A sum of squares for a multi-spin Ising model in a transverse field on the complete graph of five sites

Each site has a spin ½ with Pauli matrices X, Y, Z, and a string is a product of these. Enclose the lowest eigenvalue E₀ of
  (a) H = Z₁Z₂Z₃ + Z₁Z₂Z₄ + Z₁Z₂Z₅ + Z₁Z₃Z₄ + Z₁Z₃Z₅ + Z₁Z₄Z₅ + Z₂Z₃Z₄ + Z₂Z₃Z₅ + Z₂Z₄Z₅ + Z₃Z₄Z₅ − 2X₁ − 2X₂ − 2X₃ − 2X₄ − 2X₅
  (b) H = −Z₁Z₂Z₃ − Z₁Z₂Z₄ − Z₁Z₂Z₅ − Z₁Z₃Z₄ − Z₁Z₃Z₅ − Z₁Z₄Z₅ − Z₂Z₃Z₄ − Z₂Z₃Z₅ − Z₂Z₄Z₅ − Z₃Z₄Z₅ − X₁ − X₂ − X₃ − X₄ − X₅

Bounds are rounded outwards (lower ones down, upper ones up). Percentages come from the rounded numbers as printed.

(a) Giving each term its own lowest eigenvalue, E₀ ≥ −20. The aim is to write the energy as a constant plus squares A†A, whose means cannot be negative. H is unchanged by the site permutations (1 2 3 4 5) and (1 2). Average the ground state over the group that these generate, and write ≃ between operators that then have equal means. Then H ≃ 10Z₁Z₂Z₃ − 10X₁. In A†A, two strings with real coefficients leave a cross term only if they commute, and a relative factor i reverses that. Take
  A₁ = 9 + Z₁Z₂Z₅ + 6Z₃Z₄Z₅ − 9X₅ + 2iY₅ + 3iY₁Z₄Z₅ − 3iZ₃Y₄Z₅ + iZ₁Z₃Y₅ + iZ₂Z₄Y₅ + 2Z₁Z₃ + Z₂Z₄ − 3Z₄Z₅
    A₁†A₁ = 237 + 18Z₁Z₂Z₅ + 108Z₃Z₄Z₅ − 162X₅ + 40Z₁Z₃ + 22Z₂Z₄ − 54Z₄Z₅ + 18Z₁Z₂Z₃Z₄ + 4Z₁Z₂X₅ + 6X₁Z₂Z₄ + 14Z₂Z₃X₅ + 14Z₁Z₄X₅ + 16Z₂Z₃Z₅ + 26Z₁Z₄Z₅ − 6Z₁Z₂Z₄ + 24Z₃Z₄X₅ − 36X₄ − 36Z₃ + 36Z₅ − 54Y₁Z₄Y₅ + 54Z₃Y₄Y₅ + 18Z₁Z₃Z₅ + 18Z₂Z₄Z₅ − 36Z₁Z₃X₅ − 18Z₂Z₄X₅ − 12Z₄X₅ + 6X₁Z₃Z₄X₅ + 12X₁Z₃Z₄Z₅ − 6Z₂Z₃X₄X₅ − 6Z₂Z₃X₄Z₅ + 18Z₃X₄ − 6Z₁Z₃Z₄X₅ − 6Z₂X₅ − 12Z₁Z₃Z₄Z₅ − 6Z₂Z₅ ≃ 237 + 198Z₁Z₂Z₃ − 198X₁ + 2Z₁Z₂ + 6Z₁Z₂Z₃Z₄ + 8Z₁Z₂X₃
Let W = A₁†A₁, and compare it with the energy term by term:
operator | coefficient in W | in 20H
Z₁Z₂Z₃ | 198 | 200
X₁ | −198 | −200
Z₁Z₂ | 2 | 0
Z₁Z₂Z₃Z₄ | 6 | 0
Z₁Z₂X₃ | 8 | 0
1 | 237 | 0
So 20H ≃ W − 237 + 2Z₁Z₂Z₃ − 2X₁ − 2Z₁Z₂ − 6Z₁Z₂Z₃Z₄ − 8Z₁Z₂X₃. As ⟨W⟩ ≥ 0 and no string's mean exceeds 1 in size, E₀ ≥ (−237 − 2 − 2 − 2 − 6 − 8)/20 = −12.85.

For an upper bound, take these blocks side by side (unnormalized, with Z = 1 on ↑):
  |↑⟩ + 5|↓⟩ on site 1, with ⟨X₁⟩ = 5/13, ⟨Z₁⟩ = −12/13
  |↑↓⟩ + |↓↑⟩ + 6|↓↓⟩ on sites 2 and 5, with ⟨X₂⟩ = ⟨X₅⟩ = 6/19, ⟨Z₂⟩ = ⟨Z₅⟩ = −18/19, ⟨Z₂Z₅⟩ = 17/19
  |↑↓⟩ + |↓↑⟩ + 6|↓↓⟩ on sites 3 and 4, with ⟨X₃⟩ = ⟨X₄⟩ = 6/19, ⟨Z₃⟩ = ⟨Z₄⟩ = −18/19, ⟨Z₃Z₄⟩ = 17/19
A term's mean is the product of its parts' means in the blocks. This gives ⟨H⟩ = (−12/13)·(−18/19)·(−18/19) + (−12/13)·(−18/19)·(−18/19) + (−12/13)·(17/19) + (−12/13)·(17/19) + (−12/13)·(−18/19)·(−18/19) + (−12/13)·(−18/19)·(−18/19) + (−18/19)·(17/19) + (17/19)·(−18/19) + (17/19)·(−18/19) + (17/19)·(−18/19) − 2·(5/13) − 2·(6/19) − 2·(6/19) − 2·(6/19) − 2·(6/19) = −2878/247 ≤ −11.6518.

Hence −12.85 ≤ E₀ ≤ −11.6518, a gap of 10% of the trial energy's depth below the spectrum's mean (at 0). Numerically (uncertified) E₀ ≈ −11.9702, so the lower bound has 73% of the slack.

(b) Term by term, E₀ ≥ −15. Average as before. Then H ≃ −10Z₁Z₂Z₃ − 5X₁. Take
  A₁ = 8 − 6Z₁Z₃Z₅ − Z₂Z₃Z₅ − 3X₅ + iY₁ + iY₃ − iZ₁Z₃Y₄ − 2iZ₁Z₂Y₅ + iZ₁Z₃Y₅
    A₁†A₁ = 118 − 90Z₁Z₃Z₅ − 16Z₂Z₃Z₅ − 60X₅ + 12Z₁Z₂ − 12X₁Z₃Z₅ − 12Z₁X₃Z₅ + 24Z₂Z₃X₅ − 2Z₂X₃Z₅ + 4Z₁Z₃X₅ − 2Z₁Z₂X₅ − 12Z₁Z₂Z₅ + 2Y₁Y₃ − 4Z₁Z₂Y₃Y₅ + 4Z₂Z₃Y₄Y₅ − 2Y₄Y₅ − 4Z₂Z₃ ≃ 118 − 118Z₁Z₂Z₃ − 60X₁ + 8Z₁Z₂
Let W = A₁†A₁:
operator | in W | in 12H
Z₁Z₂Z₃ | −118 | −120
X₁ | −60 | −60
Z₁Z₂ | 8 | 0
1 | 118 | 0
So 12H ≃ W − 118 − 2Z₁Z₂Z₃ − 8Z₁Z₂. Thus E₀ ≥ (−118 − 2 − 8)/12 = −32/3 ≥ −10.6667.

For an upper bound, take these blocks side by side:
  7|↑⟩ + |↓⟩ on site 1, with ⟨X₁⟩ = 7/25, ⟨Z₁⟩ = 24/25
  7|↑↑⟩ + |↑↓⟩ + |↓↑⟩ on sites 2 and 3, with ⟨X₂⟩ = ⟨X₃⟩ = 14/51, ⟨Z₂⟩ = ⟨Z₃⟩ = 49/51, ⟨Z₂Z₃⟩ = 47/51
  7|↑↑⟩ + |↑↓⟩ + |↓↑⟩ on sites 4 and 5, with ⟨X₄⟩ = ⟨X₅⟩ = 14/51, ⟨Z₄⟩ = ⟨Z₅⟩ = 49/51, ⟨Z₄Z₅⟩ = 47/51
This gives ⟨H⟩ = −(24/25)·(47/51) − (24/25)·(49/51)·(49/51) − (24/25)·(49/51)·(49/51) − (24/25)·(49/51)·(49/51) − (24/25)·(49/51)·(49/51) − (24/25)·(47/51) − (47/51)·(49/51) − (47/51)·(49/51) − (49/51)·(47/51) − (49/51)·(47/51) − 7/25 − 14/51 − 14/51 − 14/51 − 14/51 ≤ −10.2338.

Hence −10.6667 ≤ E₀ ≤ −10.2338, a gap of 4.2% of the trial energy's depth below the spectrum's mean (at 0). Numerically E₀ ≈ −10.4268, so the lower bound has 55% of the slack.